Randomly frozen atoms in a harmonic fcc lattice: the zero-point energy

Atoms of mass 1 (A) and 2 (B) on an infinite fcc lattice with alternating (001) layers of A and B atoms move in three dimensions. A spring along the unit vector d costs ½K(d·(x_i − x_j))², with K = 1 to first neighbours (6 springs per atom). Independently, with probability 1/5, each A atom is frozen in place.
Bound the quantum ground-state energy per atom, e, with ħ = 1.

Bounds and ranges are rounded outwards (lower ends down, upper ends up). Gaps come from the printed bounds.

Let ξ = 1 or 0 be the factor on an A atom's inverse mass, so that ξ_k = ⟨ξᵏ⟩ = 0.8 for every k ≥ 1. With D the force-constant matrix in mass-weighted coordinates, e = ½ tr √D per atom. This is 2.470 to 2.471 if every ξ = 1. It is jointly concave in the ξ's and, as a trace norm, jointly convex in their square roots. By Jensen's inequality, the uniform crystal with ξ = 0.8 gives e ≤ 2.318, and that with ξ = 0.64 = ⟨√ξ⟩² gives e ≥ 2.179.

At most μ₀ = 2.7 modes per atom can have ω > 0. The moments μ_k = tr Dᵏ per atom are sums over closed walks on the atoms. Staying has the matrix weight Σ K ddᵀ/m, and stepping along a spring −K ddᵀ/m. Using one A atom j times brings a factor ξ_j:
μ₁ = 3 + 6ξ₁ = 7.8
μ₂ = 13/2 + 4ξ₁ + 24ξ₂ + 2ξ₁² = 30.18
μ₃ = 15 + (51/4)ξ₁ + 24ξ₂ + (3/2)ξ₁² + 96ξ₃ + 24ξ₁ξ₂ = 137.52
μ₄ = 291/8 + 38ξ₁ + 74ξ₂ + (41/4)ξ₁² + 128ξ₃ + 24ξ₁ξ₂ + 384ξ₄ + 128ξ₁ξ₃ + 66ξ₂² + 4ξ₁²ξ₂ = 683.703

Now 2e sums ω over the modes, and μ_k sums ω²ᵏ. By Hölder's inequality, e ≤ ½√(μ₀μ₁) ≤ 2.2946 and e ≥ ½√(μ₁³/μ₂) ≥ 1.9826. Polynomials that are nonnegative for ω ≥ 0 and have no odd power beyond ω, summed over the modes, do better:
(ω − 1.5)²(ω − 2)²(ω² + 7ω + 15.25) = ω⁶ − 15.5ω⁴ + 140.3125ω² − 257.25ω + 137.25 ≥ 0, so 514.5e ≤ 137.25μ₀ + 140.3125μ₁ − 15.5μ₂ + μ₃, or e ≤ 2.2056.
ω(ω − 1.5)²(ω − 2.5)²(316ω³ + 2528ω² + 7201ω + 7680) = 316ω⁸ − 5597ω⁶ + 36387.25ω⁴ − 129135.9375ω² + 108000ω ≥ 0, so 216000e ≥ 129135.9375μ₁ − 36387.25μ₂ + 5597μ₃ − 316μ₄, or e ≥ 2.1423.

Such polynomials with n double roots need the moments up to μ_2n, and the best roots are Gauss nodes. The moments are exact, from an expansion in the fluctuations of ξ with the listed number of terms.
n | μ_2n/μ_(2n−1) | terms | e ≥ | e ≤ | gap/upper bound | seconds from n − 1 to n
2 | 4.97 | 3786 | 2.153 | 2.201 | 2.2% | 0.01
3 | 5.39 | 29302 | 2.1797 | 2.1932 | 0.62% | 0.08
4 | 5.61 | 197202 | 2.1872 | 2.1916 | 0.20% | 0.8
5 | 5.76 | 1282282 | 2.18936 | 2.19114 | 0.081% | 6
In all, 2.18936 ≤ e ≤ 2.19114.

At other probabilities, with n = 4:
probability | μ₁ | μ₂ | e ≥ | e ≤
0.1 | 8.4 | 33.32 | 2.3264 | 2.3323
0.25 | 7.5 | 28.625 | 2.1172 | 2.1210
0.5 | 6 | 21 | 1.76478 | 1.76645
0.75 | 4.5 | 13.625 | 1.40836 | 1.40902
0.9 | 3.6 | 9.32 | 1.19290 | 1.19326